The shared deuteron in the hydrogen oxalate ion

In the hydrogen oxalate ion (SMILES O=C([O-])C(=O)O), let x be the part of the nuclei's displacement that changes sign when the deuteron moves from one O to the other, and y the accompanying part that does not, in mass-weighted units of 0.502 and 0.381 √u Å. In cm⁻¹, on the whole plane,

H = −66.8 ∂²/∂x² − 116 ∂²/∂y² + V(x) + 1540(y − x²)², V = −1566.7x² + 825.1x⁴.

The surface was fitted to MP2/def2-TZVPD energies near the valley, for |x| ≤ 1 (rms error 50 cm⁻¹); the rounded numbers define H. With other modes frozen and an approximate barrier, its splittings can be far from the molecule's. Bound the lowest levels that are even and odd in x, E₀ and E₁, and δ = E₁ − E₀. All claims are about this model, not about experiment.

Bounds, including intermediate ones, derived ones and any figure marked "at least", are rounded outwards (lower ones down, upper ones up). Percentages and values of δ come from the printed numbers.

The valley y = x² has minima of −743.7 at x = ±0.974. At each x, the motion in y is an oscillator with ground energy √(116·1540) ≥ 422.658. Replacing it by that number lowers H (Brattsev and Epstein's form of the Born–Oppenheimer bound). The remaining −66.8 d²/dx² + V has certified levels above −354.441 and −305.422, so E₀ and E₁ are at least 68.217 and 117.236.

The same oscillator state, f(x)exp(−a(y − x²)²/2) with a = √(1540/116), gives Born and Huang's upper bounds. Its dependence on x adds 2·66.8·ax² ≤ 486.8x² to V, and the levels are at most 327.509 and 475.203. Holding the Gaussian at y = 0.41 instead turns V into 258.874 − 2829.5x² + 2365.1x⁴, and gives 327.749 and 435.849.

For a convergent lower bound, set aside 0.2 of the spring as a fixed oscillator:

1540(y − x²)² = 308(y − 0.41)² + 1232S² − (308/0.8)(x² − 0.41)², S = y − 0.41 − (x² − 0.41)/0.8.

V plus the negative term is about −13377.74 + 3590.1x² + 440.1(x² − 5.5)². So H is two oscillators, with quanta 979.43 and 378.04, plus squares. Bazley and Fox's S² ≥ SPS, with P the projector on products of N states in x, of one parity, and L in y, and the like for the other square, leaves a finite matrix. The upper ends are Ritz values in (N + 1) × (L + 1) states. Past 8 × 6, each row is the tightest on E₀ of three sizes tried.

N × L | E₀ | E₁ | δ | time
3 × 2 | [−6562, 255] | [−5465, 318] | [−5720, 6880] | 20 ms
4 × 3 | [−4346, 226] | [−3211, 294] | [−3437, 4640] | 20 ms
6 × 4 | [164, 217] | [263, 285] | [46, 121] | 30 ms
8 × 6 | [211.1, 213.5] | [279.3, 281.6] | [65.8, 70.5] | 40 ms
8 × 11 | [212.891, 212.934] | [281.049, 281.085] | [68.115, 68.194] | 70 ms
11 × 15 | [212.92880, 212.92912] | [281.07956, 281.07984] | [68.15044, 68.15104] | 200 ms

This passes the adiabatic lower bound at 6 × 4. Relative to the zero-point energy 957, that bound is off by 15%, Born and Huang's by 12% and the fixed Gaussian's by 12%. For this model of the hydrogen oxalate ion with a deuteron, the best bounds above give 68.15044 ≤ δ ≤ 68.15104. Differences of one-sided bounds are not bounds: the valley alone gives δ ≈ 49.019 (too low), Born and Huang's state gives δ ≈ 147.694 (too high) and the fixed Gaussian gives δ ≈ 108.1 (too high). E₀ lies below the saddle's energy plus the zero-point energy in y, by at least 200.

Gaps and ratios use the printed bounds unless stated. Intermediate decimals and uncertified values are each rounded from full precision.